Relaxation rate of a birth–death process with cooperatively repressed production

A count n = 0, 1, 2, … rises by one at rate b(n) = 0.25n + 20/(n² + 1) (division + cooperatively repressed production) and falls by one at rate d(n) = 2n + 4n²/(n² + 1) (decay + sigmoidal predation). Bound the generator's gap Δ, with no cut-off on n.

Bounds are rounded outwards (lower ones down, upper ones up), and the constant B in Hardy's inequality is rounded up. Percentages come from the printed bounds.

For any observable f, the differences f(n+1) − f(n) decay under a tridiagonal matrix whose row n is −d(n), a(n) = b(n) + d(n+1), −b(n+1). Constants drop out, so its lowest level is Δ. A positive trial vector with successive ratios v(n) gives Chen's Barta-type bound Δ ≥ inf κ(n), κ = a(n) − d(n)/v(n−1) − b(n+1)v(n).
With v = 1, κ = (7n⁴ + 14n³ + 21n² + 206n + 110)/[4(n² + 1)(n² + 2n + 2)], and runs 13.75, 8.95, 4.15, 2.74, 2.24, 2.02, …. Its infimum is the limit n → ∞, so Δ ≥ 7/4.
With v = 7/4, κ = (75n⁵ + 517n⁴ + 959n³ − 621n² + 5876n + 1358)/[112(n² + 1)(n² + 2n + 2)], and runs 6.0625, 7.29, 5.17, 5.22, 5.77, 6.43, …. Its least value is at n = 2, so Δ ≥ 5.17.

From π(n+1)/π(n) = b(n)/d(n+1), the equilibrium π runs 0.0576, 0.2878, 0.4097, 0.1920, 0.0449, 0.0071, …, with median 2. Hardy's inequality gives Δ ≥ 1/(4B), where B is the largest product of a tail's probability and the resistance Σ1/(πb) between it and the median. From the unrounded π, the largest on each side are 0.345 × 0.339 for n ≤ 1 and 0.245 × 0.542 for n ≥ 3. So Δ ≥ 1/(4 × 0.133) ≥ 1.87.

To force κ ≥ x, take p(n) = b(n+1)v(n) from the pivots p(n) = a(n) − x − b(n)d(n)/p(n−1). Long values of b, d and a are shown to five digits, but used unrounded:
n | b | d | a | p at x = 5.6, rounded down | at 5.8, up
0 | 20 | 0 | 24 | 18.4 | 18.2
1 | 10.25 | 4 | 17.45 | 9.62 | 9.4
2 | 4.5 | 7.2 | 14.1 | 5.13 | 4.86
3 | 2.75 | 9.6 | 987/68 | 3.76 | 3.29
4 | 37/17 | 200/17 | 3541/221 | 3.61 | 2.44
5 | 105/52 | 180/13 | 17.911 | – | 0.653
6 | 151/74 | 588/37 | 19.961 | – | −35.4
As p(4) ≥ (3/2)b(5), continue with v = 3/2. Then κ(5 + j) − 5.6 ≥ (65j⁵ + 1438j⁴ + 12071j³ + 44434j² + 59826j + 2256)/[120(j² + 12j + 37)(j² + 10j + 26)] ≥ 0, so Δ ≥ 5.6. The pivot −35.4 shows that a finite block has a level at or below 5.8, so Δ ≤ 5.8.

The same two tests, with x optimized:
pivots kept | tail v | Δ ≥ | Δ ≤ | width over the best upper bound | seconds
2 | 12/7 | 5.18 | 13.6 | 147% | 0.2
3 | 2 | 5.33 | 8.74 | 60% | 0.2
5 | 14/9 | 5.687 | 6.06 | 6.5% | 0.2
6 | 10/7 | 5.7085 | 5.82 | 2.0% | 0.2
8 | 4/3 | 5.71147 | 5.7177 | 0.11% | 0.2
9 | 9/7 | 5.71167 | 5.7130 | 0.023% | 0.2
11 | 11/9 | 5.71170 | 5.71176 | 0.0011% | 0.2

So 5.71170 ≤ Δ ≤ 5.71176, a width of 0.0011% of the upper bound. Hardy reaches 33% of that bound, and v = 7/4 reaches 91%. The test function n has ⟨b⟩/Var n ≈ 6.59/0.961, about 1.20 times that bound (uncertified).